Local energies of the spin-3/2 XXZ chain with a field along z

Each site n ∈ ℤ has a spin Sₙ of length 3/2 (ħ = 1), and

H = Σₙ [SˣₙSˣₙ₊₁ + SʸₙSʸₙ₊₁ + 0.25 SᶻₙSᶻₙ₊₁ − 1.5 Sᶻₙ].

Bound the ground-state energy per site, e, by Barta's inequality with Jastrow functions.

Bounds are rounded outwards (lower ones down, upper ones and ⟨H⟩ up), but a fraction's decimal after ≈ is rounded to the nearest. Gaps come from the printed bounds.

Turning S₁, S₃, … by π about z leaves no positive off-diagonal element. The ground state is then nonnegative, so for any ψ > 0, e is an average of the local energy Hψ/ψ per site over configurations, and at least its minimum. For spins of length s and z component m, put ψ = φ Π √binomial(2s, s + m). A step from m to m ± 1 then contributes s ∓ m in place of a square root. Single and double arrows are m = ±½ and ±3/2.

For φ = 1 the local energy is −1.6875 on the repeated pattern ⇑, −2.6875 on ↑, −1.1875 on ↓, 2.8125 on ⇓, −3.9375 on ⇑↓, −5.0625 on ⇑⇓ and −3.4375 on ⇑↑⇓, and a search of all patterns finds nothing lower than −5.0625.

For φ = Πₙ u^((Sᶻₙ)²), lowering Sᶻₙ and raising Sᶻₙ₊₁ multiplies φ by u^(−2Sᶻₙ + 2Sᶻₙ₊₁ + 2) (with the values before the move).

pattern | local energy | at u = 8/7
⇑ | −1.6875 | −1.6875
↑ | −0.6875 − 2u² | −3.2997
↓ | 0.8125 − 2u² | −1.7997
⇓ | 2.8125 | 2.8125
⇑↓ | −0.9375 − 3u⁻² | −3.2344
⇑⇓ | −0.5625 − 4.5u⁻⁴ | −3.2003

Each piece of the local energy depends on at most two consecutive spins, so a configuration is a path through overlapping words, and the lowest is a cycle. The table shows a few, including the lowest from a search of them all, the pattern ↑, so e ≥ −2587/784 ≈ −3.2997.

For φ = Πₙ u^((Sᶻₙ)²) v^(2 SᶻₙSᶻₙ₊₁), lowering Sᶻₙ and raising Sᶻₙ₊₁ multiplies φ by u^(−2Sᶻₙ + 2Sᶻₙ₊₁ + 2) v^(−2Sᶻₙ₋₁ + 2Sᶻₙ − 2Sᶻₙ₊₁ + 2Sᶻₙ₊₂ − 2).

pattern | local energy | at u = 24/23, v = 22/23
⇑ | −1.6875 | −1.6875
↑ | −0.6875 − 2u²v⁻² | −3.0677
↓ | 0.8125 − 2u²v⁻² | −1.5677
⇓ | 2.8125 | 2.8125
⇑↓ | −0.9375 − 3u⁻²v⁶ | −3.0477
⇑⇑⇓ | −0.9375 − 3u⁻⁴v⁴ | −3.0557
⇑↓⇑⇓ | −0.75 − 2.25u⁻⁴v⁸ − 1.5u⁻²v⁸ | −3.0452

With words of four spins, the search finds no cycle below the pattern ↑, so e ≥ −5939/1936 ≈ −3.0677.

A matrix-product state of bond dimension 32 gives e ≤ −2.878. Each row below optimizes one factor for every product of z components of its type, but for the conserved total, whose factor affects only ⟨H⟩ and is tuned for that. The factors printed above were simplified, so a row of the same type can do better. A gap is the distance to −2.878 as a fraction of |e| ≈ 2.878.

products | factors | e ≥ | gap | some lowest patterns | ⟨H⟩ in ψ | time without ⟨H⟩
one site, degree ≤ 2 | 1 | −3.268 | 14% | ↑, ⇑⇓ | −2.642 | 0.01 s
pairs, distance ≤ 1 | 2 | −3.064 | 6.5% | ↑, ⇑⇑⇓, ⇑↓⇑⇓ | −2.760 | 0.01 s
pairs, distance ≤ 2 | 3 | −2.974 | 3.3% | ↑, ⇑⇑↓↓⇑⇑⇓⇑⇓, ⇑⇑↑↓↑⇑⇑⇓⇑⇓ | −2.830 | 0.03 s
pairs, distance ≤ 3 | 4 | −2.968 | 3.1% | ↑, ⇑⇑↓↓, ⇑⇑↓↓↑ | not computed | 0.4 s
degree ≤ 4, distance ≤ 1 | 8 | −3.031 | 5.3% | ↑, ⇑↓, ⇑⇑⇓ | −2.778 | 0.2 s
degree ≤ 4, distance ≤ 2 | 18 | −2.959 | 2.8% | ↑, ⇑↓, ⇑↑↓ | −2.816 | 1 s

So local energies and that state give −2.959 ≤ e ≤ −2.878. The lower bound comes from the optimized factors of the row “degree ≤ 4, distance ≤ 2”, by a separate certificate that is not printed. For comparison, locally translation-invariant density matrices on four spins give e ≥ −2.959 (0.2 s).